Two-sided bounds on the four lowest ¹Pᵉ levels of the two-electron ion with Z = 1.5

Two electrons move in continuous space around a fixed nucleus of charge 1.5. In atomic units,
H = p₁²/2 + p₂²/2 − 1.5/r₁ − 1.5/r₂ + 1/r₁₂.
The ¹Pᵉ sector has L = 1, even parity and symmetry in the positions of 1 and 2. It has no s orbitals, so its continuum starts at E∞ = −0.28125, the 2p energy of the one-electron ion. Enclose its lowest levels E₁ ≤ E₂ ≤ E₃ ≤ E₄, relative to the binding energies Bₖ = E∞ − Eₖ.

Bounds and the final ranges are rounded outwards (lower ends down, upper ends up). Gaps, shortfalls and percentages in the text come from the printed numbers, unless stated otherwise.

Dropping the repulsion. Removing the positive term 1/r₁₂ lowers every level and leaves the hydrogenic energies −1.125/n₁² − 1.125/n₂², of which those with both particles above 2p lie in the continuum. So E₁ ≥ −0.40625000 (2p3p), E₂ ≥ −0.35156250 (2p4p), E₃ ≥ −0.32625000 (2p5p), E₄ ≥ −0.31250000 (2p6p) and E₅ ≥ −0.30420919 (2p7p). These products are symmetrized and coupled to L = 1. The radial functions begin 2p ∝ r exp(−0.75r), 3p ∝ r(1 − 0.25r) exp(−0.5r), 4p ∝ r(1 − 0.375r + 0.0281r²) exp(−0.375r), 5p ∝ r(1 − 0.45r + 0.054r² − 0.0018r³) exp(−0.3r) and 6p ∝ r(1 − 0.5r + 0.075r² − 0.00417r³ + 7.44e-5r⁴) exp(−0.25r).

Bazley's projection. Part of the repulsion can be put back: summed over the lowest j of these states, Cauchy–Schwarz gives 1/r₁₂ ≥ Σ |m⟩(D⁻¹)ₘₙ⟨n| with Dₘₙ = ⟨m|r₁₂|n⟩. For 2p3p, 2p4p, 2p5p and 2p6p,
D ≈ [9.19, −2.27, −0.884, −0.516; −2.27, 15.8, −4.11, −1.61; −0.884, −4.11, 24.6, −6.32; −0.516, −1.61, −6.32, 35.5],
D⁻¹ ≈ [0.115, 0.0190, 0.00833, 0.00401; 0.0190, 0.0703, 0.0140, 0.00595; 0.00833, 0.0140, 0.0456, 0.00886; 0.00401, 0.00595, 0.00886, 0.0301],
whose diagonal keeps 94%, 92%, 88% and 81% of their mean repulsions 0.122, 0.0768, 0.0517 and 0.0370. Adding such a matrix, unrounded, to the j energies and diagonalizing gives the bounds below, for some of the j tried. States left out keep their energies, and are named in brackets where they set a bound.
j | up to | E₁ ≥ | E₂ ≥ | E₃ ≥ | E₄ ≥ | E₅ ≥
1 | 2p3p | −0.35156250 (2p4p) | −0.32625000 (2p5p) | −0.31250000 (2p6p) | −0.30420919 (2p7p) | −0.29882813 (2p8p)
2 | 2p4p | −0.32625000 (2p5p) | −0.31250000 (2p6p) | −0.30633345 | −0.30420919 (2p7p) | −0.29882813 (2p8p)
4 | 2p6p | −0.30642331 | −0.30420919 (2p7p) | −0.29882813 (2p8p) | −0.29513889 (2p9p) | −0.29285802
5 | 2p7p | −0.30642327 | −0.29882813 (2p8p) | −0.29513889 (2p9p) | −0.29289274 | −0.29250000 (2p10p)
6 | 2p8p | −0.30642316 | −0.29513889 (2p9p) | −0.29289275 | −0.29250000 (2p10p) | −0.29054753 (2p11p)
12 | 2p14p | −0.30642267 | −0.29289274 | −0.28802947 | −0.28625000 (2p15p) | −0.28569628
13 | 2p15p | −0.30642262 | −0.29289273 | −0.28802947 | −0.28569628 | −0.28564454 (2p16p)
14 | 2p16p | −0.30642259 | −0.29289273 | −0.28802947 | −0.28569628 | −0.28514274 (2p17p)
15 | 2p17p | −0.30642255 | −0.29289273 | −0.28802947 | −0.28569628 | −0.28472223 (2p18p)
16 | 2p18p | −0.30642253 | −0.29289273 | −0.28802947 | −0.28569628 | −0.28439262

Temple and Lehmann. Take the bound on E₅, rounded down, as ρ = −0.2844. No level lies between E₄ and ρ, so (H − E₄)(H + 0.2844) ≥ 0. Any ψ with ⟨H⟩ < −0.2844 and variance σ² then gives E₄ ≥ ⟨H⟩ − σ²/(−0.2844 − ⟨H⟩). Temple's bound uses the fourth Rayleigh–Ritz function, and Lehmann's the function that maximizes the right-hand side, among
ψ = AP(Ω) exp(−0.75r₁ − 0.083r₂) + AP(Ω − 2) exp(−0.87r₁ − 0.87r₂) + (1 ↔ 2),
where wⱼ = xⱼ + iyⱼ, A = w₁z₂ − z₁w₂, and each P(n) is any polynomial of degree n in r₁, r₂, r₁₂ (absent for n < 0). For φ = A exp(−0.75r₁ − 0.083r₂), with θᵢ the angle at particle i,
Hφ/φ ≈ −0.28469 − 1.334/r₂ + 1/r₁₂,
[H, r₁₂]φ/φ ≈ −4/r₁₂ + 0.75 cos θ₁ + 0.083 cos θ₂,
so a factor 1 + 0.25r₁₂ cancels φ's pole at r₁₂ = 0. In ψ the exchange term adds a node there, which changes that factor to 1 + (1/6)r₁₂. The table gives the Ritz upper bound, that function's variance, the two lower bounds, and the gap from Lehmann to Ritz.
Ω | terms | Ritz | σ² | Temple | Lehmann | gap/B₄ | seconds
1 | 4 | −0.0703 | 0.0343 | – | – | – | 0.03
2 | 10 | −0.1363 | 0.00300 | – | – | – | 0.04
3 | 21 | −0.28551 | 4.36e-5 | −0.325 | −0.2873 | 0.41 | 0.1
4 | 38 | −0.28558 | 2.77e-5 | −0.310 | −0.28597 | 0.089 | 0.2
5 | 63 | −0.285629 | 8.98e-6 | −0.2930 | −0.285708 | 0.018 | 0.6
7 | 142 | −0.285645 | 3.97e-7 | −0.28597 | −0.285676 | 0.0071 | 2
9 | 270 | −0.28564576 | 9.28e-9 | −0.2856533 | −0.2856472 | 3.3e-4 | 7
Up to Ω = 2 the Ritz value exceeds −0.2844, so no lower bound is given. Interval arithmetic certifies −0.2856472 ≤ E₄ ≤ −0.28564576, and the upper bound gives the scale B₄ ≈ 0.004396.

A certificate of 11 terms:
ψ = (r₂ + 0.221r₁₂ − 0.116r₂² − 0.00816r₂r₁₂ − 0.00561r₁₂² + 0.00361r₂³ + 0.000244r₂r₁₂² − 0.0000313r₂⁴ − 0.0000018r₂²r₁₂²) A exp(−0.75r₁ − 0.083r₂) + (−3.13r₂ + 0.645r₂r₁₂) A exp(−0.87r₁ − 0.87r₂) + (1 ↔ 2)
has ⟨H⟩ ≈ −0.285405 and σ² ≈ 6.10e-7. Subtracting 6.10e-7/0.001005 gives E₄ ≥ −0.28602, which is 0.085 B₄ short of the upper bound. Refitting without each term in turn, with unrounded coefficients, multiplies the shortfall by 2.9, 1.4, 3.5, 1.1, 1.2, 4.3, 1.4, 5.3, 1.4, 1.0, 1.0. With so few terms the bound is still weaker than Bazley's −0.28569628.

Lehmann's bound on E₄ at Ω = 5, with other proved values of ρ, each rounded down, and its shortfall from the upper bound −0.28564576:
level that ρ bounds, and how | ρ | E₄ ≥ | shortfall/B₄
E₅, Bazley, j = 13 | −0.28564454 | −0.2880 | 0.54
E₅, as above | −0.2844 | −0.285708 | 0.014

Level 3. The lower bound on E₄, rounded down, now serves as ρ = −0.28565, with
ψ = AP(Ω) exp(−0.75r₁ − 0.17r₂) + AP(Ω − 2) exp(−0.87r₁ − 0.87r₂) + (1 ↔ 2). Its first term has Hφ/φ ≈ −0.2957 − 1.16/r₂ + 1/r₁₂.
Ω | terms | Ritz | σ² | Temple | Lehmann | gap/B₃ | seconds
1 | 4 | −0.0910 | 0.0137 | – | – | – | 0.02
2 | 10 | −0.2703 | 0.00211 | – | – | – | 0.04
3 | 21 | −0.286739 | 7.19e-5 | −0.353 | −0.2928 | 0.91 | 0.08
4 | 38 | −0.287720 | 2.32e-5 | −0.299 | −0.28832 | 0.090 | 0.3
5 | 63 | −0.287903 | 4.19e-6 | −0.2898 | −0.287955 | 0.0078 | 0.7
7 | 142 | −0.28793098 | 6.83e-8 | −0.287961 | −0.28793136 | 5.7e-5 | 2
9 | 270 | −0.2879312253 | 4.01e-10 | −0.28793141 | −0.2879312276 | 3.4e-7 | 7
Up to Ω = 2 the Ritz value exceeds −0.28565, so no lower bound is given. So −0.2879312276 ≤ E₃ ≤ −0.2879312253, and the upper bound gives the scale B₃ ≈ 0.006681.

A certificate of 10 terms:
ψ = (1 + 0.0693r₂² − 0.0917r₁r₂ + 0.0957r₁r₁₂ − 0.00764r₂³ + 0.00899r₁r₂² − 0.00929r₁r₂r₁₂ + 0.000175r₂⁴ − 0.000194r₁r₂³ + 0.000199r₁r₂²r₁₂) A exp(−0.75r₁ − 0.17r₂) + (1 ↔ 2)
has ⟨H⟩ ≈ −0.28831 and σ² ≈ 7.29e-6. Subtracting 7.29e-6/0.00266 gives E₃ ≥ −0.2911, which is 0.47 B₃ short of the upper bound. Refitted without each term in turn, the shortfall grows by factors of 1.1, 1.4, 1.2, 1.2, 1.6, 1.2, 1.2, 1.8, 1.2, 1.2. With so few terms the bound is still weaker than Bazley's −0.28802947.

What mattered for E₃. With the space at Ω = 5 restricted in one way at a time, the unrounded bounds lie this far from the unrounded Ritz value at Ω = 9, in units of B₃:
restriction | terms | Ritz above | Lehmann below
full space | 63 | 0.0041 | 0.0035
without exp(−0.87r₁ − 0.87r₂) | 56 | 0.0065 | 0.0089
no r₁₂ in P | 25 | 0.013 | 0.27
even powers of r₁₂ in P | 39 | 0.0049 | 0.14
P linear in r₁₂ | 42 | 0.0042 | 0.0052
P quadratic in r₁₂ | 53 | 0.0041 | 0.0035
exact cusps for each exponential | 42 | 0.019 | 0.30

Level 2. The lower bound on E₃, rounded down, now serves as ρ = −0.28794, with
ψ = AP(Ω) exp(−0.75r₁ − 0.21r₂) + AP(Ω − 2) exp(−0.87r₁ − 0.87r₂) + (1 ↔ 2). Its first term has Hφ/φ ≈ −0.3033 − 1.08/r₂ + 1/r₁₂.
Ω | terms | Ritz | σ² | Temple | Lehmann | gap/B₂ | seconds
1 | 4 | −0.278 | 0.00191 | – | – | – | 0.04
2 | 10 | −0.2920 | 3.50e-5 | −0.3007 | −0.2957 | 0.32 | 0.06
3 | 21 | −0.29257 | 9.57e-6 | −0.2947 | −0.29279 | 0.019 | 0.2
4 | 38 | −0.292652 | 1.14e-6 | −0.29290 | −0.292670 | 0.0016 | 0.2
5 | 63 | −0.2926579 | 8.51e-8 | −0.292676 | −0.2926592 | 1.1e-4 | 0.7
7 | 142 | −0.2926582095 | 2.49e-10 | −0.292658263 | −0.292658222 | 1.1e-6 | 2
9 | 270 | −0.292658209999 | 1.28e-12 | −0.29265821028 | −0.29265821016 | 1.4e-8 | 8
Up to Ω = 1 the Ritz value exceeds −0.28794, so no lower bound is given. So −0.29265821016 ≤ E₂ ≤ −0.292658209999, and the upper bound gives the scale B₂ ≈ 0.01141.

A certificate of 9 terms:
ψ = (r₂ + 0.805r₁₂ − 0.104r₁r₂ − 0.0487r₂r₁₂ + 0.105r₁r₁₂ + 0.00531r₁r₂² − 0.00535r₁r₂r₁₂ − 0.000194r₂⁴) A exp(−0.75r₁ − 0.21r₂) + (−0.655r₂r₁₂) A exp(−0.87r₁ − 0.87r₂) + (1 ↔ 2)
has ⟨H⟩ ≈ −0.292593 and σ² ≈ 2.07e-6. Subtracting 2.07e-6/0.004653 gives E₂ ≥ −0.29304, which is 0.033 B₂ short of the upper bound. Refitted without each term in turn, the shortfall grows by factors of 16, 5.2, 2.2, 4.0, 2.1, 1.6, 1.6, 35, 1.5. With so few terms the bound is still weaker than Bazley's −0.29289273.

Uncertified moments of three trial functions for E₂, where a cusp is the mean logarithmic slope of ψ/A at contact:
function | Ritz, Ω = 2 | Lehmann, Ω = 2 | Ritz, Ω = 9
⟨r₁⟩ = ⟨r₂⟩ | 14.68 | 14.32 | 17.44
⟨r₁₂⟩ | 26.37 | 25.66 | 31.82
⟨1/r₁₂⟩ | 0.04737 | 0.04977 | 0.03879
cusp in r₁ (Kato's value: −0.75) | −0.7563 | −0.7517 | −0.7500

Level 1. The lower bound on E₂, rounded down, now serves as ρ = −0.2927, with
ψ = AP(Ω) exp(−0.75r₁ − 0.28r₂) + AP(Ω − 2) exp(−0.87r₁ − 0.87r₂) + (1 ↔ 2). Its first term has Hφ/φ ≈ −0.32045 − 0.94/r₂ + 1/r₁₂.
Ω | terms | Ritz | σ² | Temple | Lehmann | gap/B₁ | seconds
0 | 1 | −0.2954 | 0.00173 | −0.94 | −0.94 | 26 | 0.03
1 | 4 | −0.30543 | 3.41e-5 | −0.3082 | −0.3074 | 0.081 | 0.03
2 | 10 | −0.305585 | 2.27e-6 | −0.30577 | −0.305661 | 0.0031 | 0.05
3 | 21 | −0.305595 | 4.04e-7 | −0.305627 | −0.305609 | 5.7e-4 | 0.1
5 | 63 | −0.305595948 | 4.69e-9 | −0.30559632 | −0.30559615 | 8.3e-6 | 0.8
7 | 142 | −0.30559595073 | 5.00e-11 | −0.3055959547 | −0.3055959535 | 1.1e-7 | 2
So −0.3055959535 ≤ E₁ ≤ −0.30559595073, and the upper bound gives the scale B₁ ≈ 0.02435.

A certificate of 8 terms:
ψ = (1 − 0.55r₂ − 0.091r₁ − 0.2r₁₂ + 0.048r₁r₂ − 0.041r₁r₁₂ + 0.0021r₁₂² − 0.00084r₂³) A exp(−0.75r₁ − 0.28r₂) + (1 ↔ 2)
has ⟨H⟩ ≈ −0.3055925 and σ² ≈ 1.18e-6. Subtracting 1.18e-6/0.0128925 gives E₁ ≥ −0.305685, which is 0.0037 B₁ short of the upper bound. Refitted without each term in turn, the shortfall grows by factors of 4.0, 17, 2.4, 13, 15, 17, 1.6, 3.7.

Where the slack in E₁ is. By quadrature, each range of the larger distance holds these shares of the Ritz function's probability and variance:
max(r₁, r₂) | probability at Ω = 5 | σ² at Ω = 2 | σ² at Ω = 5
below 1 | < 0.1% | 0.1% | 0.7%
1 to 4 | 0.1% | 35.0% | 25.6%
4 to 20 | 85.7% | 53.7% | 66.5%
20 to 40 | 14.2% | 11.0% | 6.6%
above 40 | < 0.1% | 0.2% | 0.6%

Bazley's slack. At j = 16, with an eigenvector of about 0.767 2p3p − 0.634 2p4p + 0.097 2p5p − 0.0078 2p6p + …, the bound E₁ ≥ −0.30642253 falls short of the best upper bound by 0.034 B₁. By the unrounded bounds, adding the single state 3p4p recovers 0.95% of the shortfall and 3d4d 47%. These gains needn't add, and these states together recover 47%.

What follows. Far out, the outer electron feels −0.5/r, so B = 0.125/ν² defines an effective quantum number ν. One unit of energy is about 27.211 eV, and the approximate values come from the lower ends. The last 3 columns show how far each lower bound falls short of the best upper one, divided by that level's scale.
k | Bₖ | ≈ Bₖ in eV | ν | no repulsion | Bazley | Lehmann
1 | 0.02434595073 to 0.02434595350 | 0.662 | 2.265 to 2.266 | 4.1 | 0.034 | 1.1e-7
2 | 0.011408209999 to 0.011408210160 | 0.310 | 3.310 to 3.311 | 5.2 | 0.021 | 1.4e-8
3 | 0.0066812253 to 0.0066812276 | 0.182 | 4.325 to 4.326 | 5.7 | 0.015 | 3.4e-7
4 | 0.00439576 to 0.00439720 | 0.120 | 5.331 to 5.333 | 6.1 | 0.011 | 3.3e-4